Pair creation of bosons on a strip of three triangles

The a are boson annihilation operators. Enclose the lowest eigenvalue E₀ of
  (a) H = 7a₁†a₁ + 9a₂†a₂ + 6a₃†a₃ + 9a₄†a₄ + 7a₅†a₅ + (2a₁a₂ + a₁a₃ + a₂a₃ + 2a₂a₄ + a₃a₄ + a₃a₅ + 2a₄a₅ + h.c.)
  (b) H = 7a₁†a₁ + 7a₂†a₂ + 7a₃†a₃ + 7a₄†a₄ + 7a₅†a₅ + (a₁a₂ + a₁a₃ + a₂a₃ + 3a₂a₄ + a₃a₄ + a₃a₅ + a₄a₅ + h.c.)
  (c) H = 5a₁†a₁ + 5a₂†a₂ + 5a₃†a₃ + 5a₄†a₄ + 5a₅†a₅ + (a₁a₂ + a₁a₃ + a₂a₃ + a₂a₄ + a₃a₄ + a₃a₅ + a₄a₅ + h.c.)

Bounds are rounded outwards (lower ones down, upper ones up). Percentages come from the rounded numbers as printed.

(a) Write |A|² for A†A, and share each pair term between the squares of its two sites:
  |12a₁ + 2a₂† + a₃†|² = 5 + 144a₁†a₁ + 4a₂†a₂ + a₃†a₃ + (24a₁a₂ + 12a₁a₃ + 2a₃†a₂ + h.c.)
  |2a₁† + 16a₂ + a₃† + 2a₄†|² = 9 + 4a₁†a₁ + 256a₂†a₂ + a₃†a₃ + 4a₄†a₄ + (32a₁a₂ + 2a₃†a₁ + 4a₄†a₁ + 16a₂a₃ + 32a₂a₄ + 2a₄†a₃ + h.c.)
  |a₁† + a₂† + 10a₃ + a₄† + a₅†|² = 4 + a₁†a₁ + a₂†a₂ + 100a₃†a₃ + a₄†a₄ + a₅†a₅ + (a₂†a₁ + 10a₁a₃ + a₄†a₁ + a₅†a₁ + 10a₂a₃ + a₄†a₂ + a₅†a₂ + 10a₃a₄ + 10a₃a₅ + a₅†a₄ + h.c.)
  |2a₂† + a₃† + 16a₄ + 2a₅†|² = 9 + 4a₂†a₂ + a₃†a₃ + 256a₄†a₄ + 4a₅†a₅ + (2a₃†a₂ + 32a₂a₄ + 4a₅†a₂ + 16a₃a₄ + 2a₅†a₃ + 32a₄a₅ + h.c.)
  |a₃† + 2a₄† + 12a₅|² = 5 + a₃†a₃ + 4a₄†a₄ + 144a₅†a₅ + (2a₄†a₃ + 12a₃a₅ + 24a₄a₅ + h.c.)
Subtracting these from H with weights 1/24, 1/32, 1/20, 1/32, 1/24 leaves R, where
  240R = −283 + 198a₁†a₁ + 158a₂†a₂ + 205a₃†a₃ + 158a₄†a₄ + 198a₅†a₅ − (12a₂†a₁ + 15a₃†a₁ + 42a₄†a₁ + 12a₅†a₁ + 35a₃†a₂ + 12a₄†a₂ + 42a₅†a₂ + 35a₄†a₃ + 15a₅†a₃ + 12a₅†a₄ + h.c.).
Its quadratic part is diagonally dominant, hence nonnegative, so E₀ ≥ −283/240 ≥ −1.1792.

For an upper bound, take (16 − 2a₁†a₂† − a₁†a₃† − a₂†a₃† − 2a₂†a₄† − a₃†a₄† − a₃†a₅† − 2a₄†a₅†)|0⟩. With amplitudes v₀ and vᵢⱼ, pair couplings g and frequencies ω, the energy is 2v₀Σ gᵢⱼvᵢⱼ + Σ (ωᵢ + ωⱼ)vᵢⱼ² over the squared norm. So ⟨H⟩ = [32·(−16) + 16·4 + 13 + 15 + 18·4 + 15 + 13 + 16·4]/272 = −16/17 ≤ −0.9411.

Hence −1.1792 ≤ E₀ ≤ −0.9411, a gap of 25% of the trial energy's depth below the vacuum (at 0). Numerically (uncertified) E₀ ≈ −1.0689, so the upper bound has 54% of the slack.

(b) Take
  |12a₁ + a₂† + a₃†|² = 2 + 144a₁†a₁ + a₂†a₂ + a₃†a₃ + (12a₁a₂ + 12a₁a₃ + a₃†a₂ + h.c.)
  |a₁† + 12a₂ + a₃† + 3a₄†|² = 11 + a₁†a₁ + 144a₂†a₂ + a₃†a₃ + 9a₄†a₄ + (12a₁a₂ + a₃†a₁ + 3a₄†a₁ + 12a₂a₃ + 36a₂a₄ + 3a₄†a₃ + h.c.)
  |a₁† + a₂† + 12a₃ + a₄† + a₅†|² = 4 + a₁†a₁ + a₂†a₂ + 144a₃†a₃ + a₄†a₄ + a₅†a₅ + (a₂†a₁ + 12a₁a₃ + a₄†a₁ + a₅†a₁ + 12a₂a₃ + a₄†a₂ + a₅†a₂ + 12a₃a₄ + 12a₃a₅ + a₅†a₄ + h.c.)
  |3a₂† + a₃† + 12a₄ + a₅†|² = 11 + 9a₂†a₂ + a₃†a₃ + 144a₄†a₄ + a₅†a₅ + (3a₃†a₂ + 36a₂a₄ + 3a₅†a₂ + 12a₃a₄ + a₅†a₃ + 12a₄a₅ + h.c.)
  |a₃† + a₄† + 12a₅|² = 2 + a₃†a₃ + a₄†a₄ + 144a₅†a₅ + (a₄†a₃ + 12a₃a₅ + 12a₄a₅ + h.c.)
Subtracting these from H with weights 1/24, 1/24, 1/24, 1/24, 1/24 leaves R, where
  24R = −30 + 22a₁†a₁ + 13a₂†a₂ + 20a₃†a₃ + 13a₄†a₄ + 22a₅†a₅ − (a₂†a₁ + a₃†a₁ + 4a₄†a₁ + a₅†a₁ + 4a₃†a₂ + a₄†a₂ + 4a₅†a₂ + 4a₄†a₃ + a₅†a₃ + a₅†a₄ + h.c.).
Its quadratic part is diagonally dominant, hence nonnegative, so E₀ ≥ −5/4 = −1.25.

For an upper bound, take (15 − a₁†a₂† − a₁†a₃† − a₂†a₃† − 3a₂†a₄† − a₃†a₄† − a₃†a₅† − a₄†a₅†)|0⟩. So ⟨H⟩ = [30·(−15) + 14 + 14 + 14 + 14·9 + 14 + 14 + 14]/240 = −1.

Hence −1.25 ≤ E₀ ≤ −1, a gap of 25% of the trial energy's depth below the vacuum (at 0). Numerically E₀ ≈ −1.1596, so the upper bound has 64% of the slack.

(c) Take
  |8a₁ + a₂† + a₃†|² = 2 + 64a₁†a₁ + a₂†a₂ + a₃†a₃ + (8a₁a₂ + 8a₁a₃ + a₃†a₂ + h.c.)
  |a₁† + 8a₂ + a₃† + a₄†|² = 3 + a₁†a₁ + 64a₂†a₂ + a₃†a₃ + a₄†a₄ + (8a₁a₂ + a₃†a₁ + a₄†a₁ + 8a₂a₃ + 8a₂a₄ + a₄†a₃ + h.c.)
  |a₁† + a₂† + 8a₃ + a₄† + a₅†|² = 4 + a₁†a₁ + a₂†a₂ + 64a₃†a₃ + a₄†a₄ + a₅†a₅ + (a₂†a₁ + 8a₁a₃ + a₄†a₁ + a₅†a₁ + 8a₂a₃ + a₄†a₂ + a₅†a₂ + 8a₃a₄ + 8a₃a₅ + a₅†a₄ + h.c.)
  |a₂† + a₃† + 8a₄ + a₅†|² = 3 + a₂†a₂ + a₃†a₃ + 64a₄†a₄ + a₅†a₅ + (a₃†a₂ + 8a₂a₄ + a₅†a₂ + 8a₃a₄ + a₅†a₃ + 8a₄a₅ + h.c.)
  |a₃† + a₄† + 8a₅|² = 2 + a₃†a₃ + a₄†a₄ + 64a₅†a₅ + (a₄†a₃ + 8a₃a₅ + 8a₄a₅ + h.c.)
Subtracting these from H with weights 1/16, 1/16, 1/16, 1/16, 1/16 leaves R, where
  16R = −14 + 14a₁†a₁ + 13a₂†a₂ + 12a₃†a₃ + 13a₄†a₄ + 14a₅†a₅ − (a₂†a₁ + a₃†a₁ + 2a₄†a₁ + a₅†a₁ + 2a₃†a₂ + a₄†a₂ + 2a₅†a₂ + 2a₄†a₃ + a₅†a₃ + a₅†a₄ + h.c.).
Its quadratic part is diagonally dominant, hence nonnegative, so E₀ ≥ −7/8 = −0.875.

For an upper bound, take (10 − a₁†a₂† − a₁†a₃† − a₂†a₃† − a₂†a₄† − a₃†a₄† − a₃†a₅† − a₄†a₅†)|0⟩. So ⟨H⟩ = [20·(−7) + 10 + 10 + 10 + 10 + 10 + 10 + 10]/107 = −70/107 ≤ −0.6542.

Hence −0.875 ≤ E₀ ≤ −0.6542, a gap of 34% of the trial energy's depth below the vacuum (at 0). Numerically E₀ ≈ −0.7515, so the lower bound has 56% of the slack.